Proving the ground-state spin of a tetrahedron of two-orbital ions with seven electrons as the hopping varies

The cluster has eight orbitals and seven electrons, with model parameters in eV:
- ions A, C and D: orbitals a and b at ε = 0, with b raised by 0.5; U = 2.5, J = 0.5
- ion B: orbitals a and b at ε = 0, with b raised by 0.5; U = 2.5, J = 0.5
Each atom has Σ εᵢnᵢ + U Σ nᵢ↑nᵢ↓, plus Kanamori's (U − 5J/2)nᵢnⱼ − 2J Sᵢ·Sⱼ + J(c†ᵢ↑c†ᵢ↓cⱼ↓cⱼ↑ + h.c.) for each pair of its orbitals. The hopping −t Σσ (c†ᵢσ cⱼσ + h.c.) has t = 1 for A(a)–B(a), B(a)–C(a), C(a)–D(a), A(a)–D(a), A(a)–C(a) and B(a)–D(a); t = 0.25 for A(b)–B(b), B(b)–C(b), C(b)–D(b), A(b)–D(b), A(b)–C(b) and B(b)–D(b).

Let H(λ) be this Hamiltonian with every hopping multiplied by λ. E(S) is the finite model's lowest energy with seven electrons and total spin S. Which spin is lowest at each point of 1 ≤ λ ≤ 2?

Lower bounds are rounded down, intervals where the spin is proved are rounded inwards, and those that contain a crossing outwards. Percentages come from the printed intervals.

Values on a grid prove nothing in between, but each E is a minimum of functions linear in λ, and so is concave. It therefore lies above the chord through any two lower bounds, between their points, and below the straight line ⟨H(λ)⟩ of any one trial state, whose slope is that state's hopping energy per unit λ. The lower bounds below come from verified Cholesky factorizations (the numbers of multiplets are 2352 for S = 1/2 and 1344 for S = 3/2; 14 s in all), and the lines from the lowest state at each point, rounded upwards.

λ | E(1/2) ≥ | line above E(1/2) | E(3/2) ≥ | line above E(3/2) | other spins ≥
1 | 1.0542 | 6.1749 − 5.1206λ | 1.1627 | 6.1857 − 5.0229λ | 1.4184
1.4 | −1.0575 | 6.513 − 5.4074λ | −0.9621 | 8.1833 − 6.5323λ | −0.4872
1.5 | −1.6007 | 6.5836 − 5.4561λ | −1.6172 | 8.2348 − 6.5679λ | −0.9713
2 | −4.6637 | 8.4495 − 6.5565λ | −4.9274 | 8.3865 − 6.6568λ | −3.4157

The lines above E(3/2) from λ = 1.5 and 2 meet at λ ≈ 1.70641, at a height of −2.9727. The nearest rival chord, under E(1/2), is at −2.8652 there and clears both ends too, so S = 3/2 on that whole interval. Between λ = 1.4 and 1.5, the chord under E(3/2) minus the line 6.513 − 5.4074λ above E(1/2) goes from 0.09526 to −0.0191, which gives S = 1/2 from 1.4 up to 1.483. Between λ = 1.5 and 1.4, the chord under E(1/2) minus the line 8.2348 − 6.5679λ above E(3/2) goes from 0.01635 to −0.09724, which gives S = 3/2 from 1.5 down to 1.48561. The points were chosen one at a time, each near the middle of a long stretch that was still open. Using every interval's chords and the lines from its two ends, they decide this much:

point added | proved | share of the range left open
1 and 2 | S = 1/2 on (1, 1.11); S = 3/2 on (1.72, 2) | 61%
1.5 | S = 1/2 on (1, 1.33); S = 3/2 on (1.49, 2) | 16%
1.4 | S = 1/2 on (1, 1.48479); S = 3/2 on (1.48561, 2) | 0.082%

The doublet and the quartet cross somewhere in 1.48479 ≤ λ ≤ 1.48561. At λ = 1.5 their lines' slopes are −5.4561 and −6.5679, so raising λ favours the quartet.